A quantum dot of 24 unit cubes in four layers

Layer 1:
· · · · · ·
· · A · · ·
· · · · · ·
B · · · · ·

Layer 2:
· · · · · ·
· · C · · ·
D E F · G ·
H I · · · ·

Layer 3:
J · · · · ·
K L M · · ·
N O P Q R S
T U V · · W

Layer 4:
· · · · · ·
· · · · · ·
· · · · · ·
· · X · · ·

Layers are stacked along z, with x to the right and y up the page. Bound the lowest eigenvalue λ of the continuum −∇² in the union of A to X, with ψ = 0 on its surface. How is the kinetic energy shared between the directions?

Bounds, including the ranges in percent, are rounded outwards (lower ones down, upper ones up). Gaps and those ranges come from the printed bounds.

Enlarging the dot lowers λ, so the enclosing 6×4×4 box gives λ ≥ π²(1/36 + 1/16 + 1/16) ≥ 1.507. The ball of the same volume 24, with a radius just under 1.7895, lies lower too (Faber–Krahn), so λ ≥ π²/1.7895² ≥ 3.082. Along a wall-to-wall chord of length ℓ, the kinetic energy is at least π²/ℓ² per unit probability. Summed over the axis-parallel chords through a point, 1/ℓ² is 1/16 + 1/9 + 1/9 = 41/144 in T; 1/9 + 1/9 + 1/9 = 1/3 in M; 1/36 + 1/16 + 1/4 = 49/144 in N; 1/36 + 1/9 + 1/4 = 7/18 in O and P; 1/9 + 1/9 + 1/4 = 17/36 in U and V; 1/9 + 1/4 + 1/4 = 11/18 in D, E, F and H; and no less in A, B, C, G, I, J, K, L, Q, R, S, W and X. So λ ≥ 41π²/144 ≥ 2.810.

A plane section, which costs at least its own lowest level (certified separately), can replace two of the chords. Each cube then pays for its section and for the chord normal to it.

normal | sections and their lower bounds | a cheapest cube | λ ≥
x | ACFMPVX 4.46; BDHJKNT 4.48; EILOU 4.69; GR, SW 12.33; Q 19.73 | P: 4.46 + π²/36 | 4.73
y | DEFGNOPQRS 3.49; BHITUVX 4.46; ACKLM 9.18; J, W 19.73 | N: 3.49 + π²/16 | 4.10
z | JKLMNOPQRSTUVW 2.08; CDEFHI 4.66; A, B, G, X 19.73 | M: 2.08 + π²/9 | 3.17

The inscribed 2×2×2 box DEHINOTU gives λ ≤ 3π²/4 ≤ 7.403. A better trial state mixes the normalized ground states of three boxes, each extended by zero: u₁ on DEHINOTU (2×2×2, level 7.403), u₂ on KLMNOPTUV (3×3×1, level 12.07) and u₃ on DEFNOP (3×1×2, level 13.44). Where they overlap, (∫uᵢuⱼ, ∫∇uᵢ·∇uⱼ) is (0.394, 1.84) for u₁u₂; (0.486, 2.94) for u₁u₃; (0.429, 2.01) for u₂u₃. These are rounded to the safe side, and ψ = 10u₁ + 2u₂ + u₃ has ∫ψ² ≥ 132.196 and ∫|∇ψ|² ≤ 942.46, so λ ≤ 7.130.

Hersch's method gives each shared face its own number p, and adds p∫ψ² over that face to the energy on one side and −p∫ψ² on the other, which changes nothing in total. Each cube then separates into intervals with these Robin coefficients at their ends (∞ at walls), and λ is at least the lowest cube's level. The table gives each interval's two coefficients and its ground state, with rounded constants and coordinates measured within the cube, and adds up the exact levels, each rounded down.

cube | x ends: ground state | y | z | level ≥
A | (∞, ∞): sin(πx) | (∞, ∞): sin(πy) | (∞, −3.7): sinh(3.70z) | 9.86 + 9.86 − 13.66 = 6.06
B | (∞, ∞): sin(πx) | (∞, ∞): sin(πy) | (∞, −3.7): sinh(3.70z) | 9.86 + 9.86 − 13.66 = 6.06
C | (∞, ∞): sin(πx) | (−2, ∞): sinh(1.92(1−y)) | (3.7, −0.9): sinh(0.526z + 0.14) | 9.86 − 3.67 − 0.28 = 5.91
D | (∞, −0.4): sin(1.26x) | (0, ∞): cos(πy/2) | (∞, −0.2): sin(1.43z) | 1.59 + 2.46 + 2.05 = 6.10
E | (0.4, 0.8): cos(1.03x − 0.37) | (0.6, ∞): sin(1.88(1−y)) | (∞, −0.5): sin(1.17z) | 1.06 + 3.53 + 1.35 = 5.94
F | (−0.8, ∞): sin(0.759(1−x)) | (∞, 2): sin(2.29y) | (∞, −0.9): sin(0.542z) | 0.57 + 5.23 + 0.29 = 6.09
G | (∞, ∞): sin(πx) | (∞, ∞): sin(πy) | (∞, −3.7): sinh(3.70z) | 9.86 + 9.86 − 13.66 = 6.06
H | (∞, −0.3): sin(1.35x) | (∞, 0): sin(πy/2) | (3.7, 0.1): sin(1.31z + 0.34) | 1.82 + 2.46 + 1.70 = 5.98
I | (0.3, ∞): sin(1.74(1−x)) | (∞, −0.6): sin(1.05y) | (∞, −0.3): sin(1.35z) | 3.03 + 1.10 + 1.82 = 5.95
J | (∞, ∞): sin(πx) | (−3.7, ∞): sinh(3.70(1−y)) | (∞, ∞): sin(πz) | 9.86 − 13.66 + 9.86 = 6.06
K | (∞, −0.4): sin(1.26x) | (−2.3, 3.7): sinh(2.29(1−y) + 0.72) | (∞, ∞): sin(πz) | 1.59 − 5.24 + 9.86 = 6.21
L | (0.4, −0.3): sinh(0.139x + 0.36) | (−2, ∞): sinh(1.92(1−y)) | (∞, ∞): sin(πz) | −0.02 − 3.67 + 9.86 = 6.17
M | (0.3, ∞): sin(1.74(1−x)) | (−1.3, ∞): sinh(0.978(1−y)) | (0.9, ∞): sin(1.99(1−z)) | 3.03 − 0.96 + 3.97 = 6.04
N | (∞, −0.4): sin(1.26x) | (0.2, 2.3): sin(1.24(1−y) + 0.49) | (0.2, ∞): sin(1.69(1−z)) | 1.59 + 1.53 + 2.85 = 5.97
O | (0.4, 0.7): cos(0.995x − 0.38) | (0.3, 2): sin(1.25(1−y) + 0.56) | (0.5, ∞): sin(1.84(1−z)) | 0.99 + 1.55 + 3.37 = 5.91
P | (−0.7, 3.7): sin(0.451(1−x) + 0.12) | (0.9, 1.3): cos(1.35y − 0.59) | (0.9, ∞): sin(1.99(1−z)) | 0.20 + 1.82 + 3.97 = 5.99
Q | (−3.7, 3.2): cosh(3.70(1−x) + 1.3) | (∞, ∞): sin(πy) | (∞, ∞): sin(πz) | −13.70 + 9.86 + 9.86 = 6.02
R | (−3.2, 3.2): exp(−3.2x) | (∞, ∞): sin(πy) | (3.7, ∞): sin(2.54(1−z)) | −10.24 + 9.86 + 6.45 = 6.07
S | (−3.2, ∞): sinh(3.19(1−x)) | (3.7, ∞): sin(2.54(1−y)) | (∞, ∞): sin(πz) | −10.18 + 6.45 + 9.86 = 6.13
T | (∞, −0.3): sin(1.35x) | (∞, −0.2): sin(1.43y) | (−0.1, ∞): sin(1.50(1−z)) | 1.82 + 2.05 + 2.26 = 6.13
U | (0.3, 1.2): cos(1.10x − 0.27) | (∞, −0.3): sin(1.35y) | (0.3, ∞): sin(1.74(1−z)) | 1.20 + 1.82 + 3.03 = 6.05
V | (−1.2, ∞): sinh(0.790(1−x)) | (∞, −0.9): sin(0.542y) | (∞, 3.7): sin(2.54z) | −0.63 + 0.29 + 6.45 = 6.11
W | (∞, ∞): sin(πx) | (∞, −3.7): sinh(3.70y) | (∞, ∞): sin(πz) | 9.86 − 13.66 + 9.86 = 6.06
X | (∞, ∞): sin(πx) | (∞, ∞): sin(πy) | (−3.7, ∞): sinh(3.70(1−z)) | 9.86 + 9.86 − 13.66 = 6.06

Hence λ ≥ 5.91, set by C and O, which beats the planes' 4.73. Subdividing tightens this. Each row below uses the optimal p on its grid for the lower bound, and Rayleigh–Ritz with piecewise triquadratic functions for the upper one. Graded parts grow as 1:3:5 from both ends.

parts per side | numbers p | functions | lower | upper | gap/upper | time
1 | 33 | 69 | 6.00 | 6.69 | 10% | 10 ms
2 equal | 420 | 979 | 6.22 | 6.58 | 5.5% | 70 ms
4 equal | 3984 | 9927 | 6.37 | 6.54 | 2.6% | 0.7 s
4 graded | 3984 | 9927 | 6.41 | 6.53 | 1.8% | 0.7 s
6 graded | 14148 | 36059 | 6.465 | 6.522 | 0.87% | 10 s

Let T be the ground state's kinetic energy along one axis. Multiplying that term by t is the same as dividing lengths along the axis by √t, and the new level is at most 6.522 + (t − 1)T.

axis | t | lower | upper | hence
x | 0.64 | 5.830 | 5.917 | T ≤ 1.93
x | 1.44 | 7.07 | 7.22 | T ≥ 1.24
y | 0.64 | 5.628 | 5.723 | T ≤ 2.49
y | 1.44 | 7.30 | 7.44 | T ≥ 1.76
z | 0.64 | 5.35 | 5.47 | T ≤ 3.26
z | 1.44 | 7.57 | 7.70 | T ≥ 2.38

With 6.465 ≤ λ ≤ 6.522, T is 19% to 30% of λ along x (the best trial state has 24.9%), 26% to 39% of λ along y (the best trial state has 32.8%) and 36% to 51% of λ along z (the best trial state has 42.3%).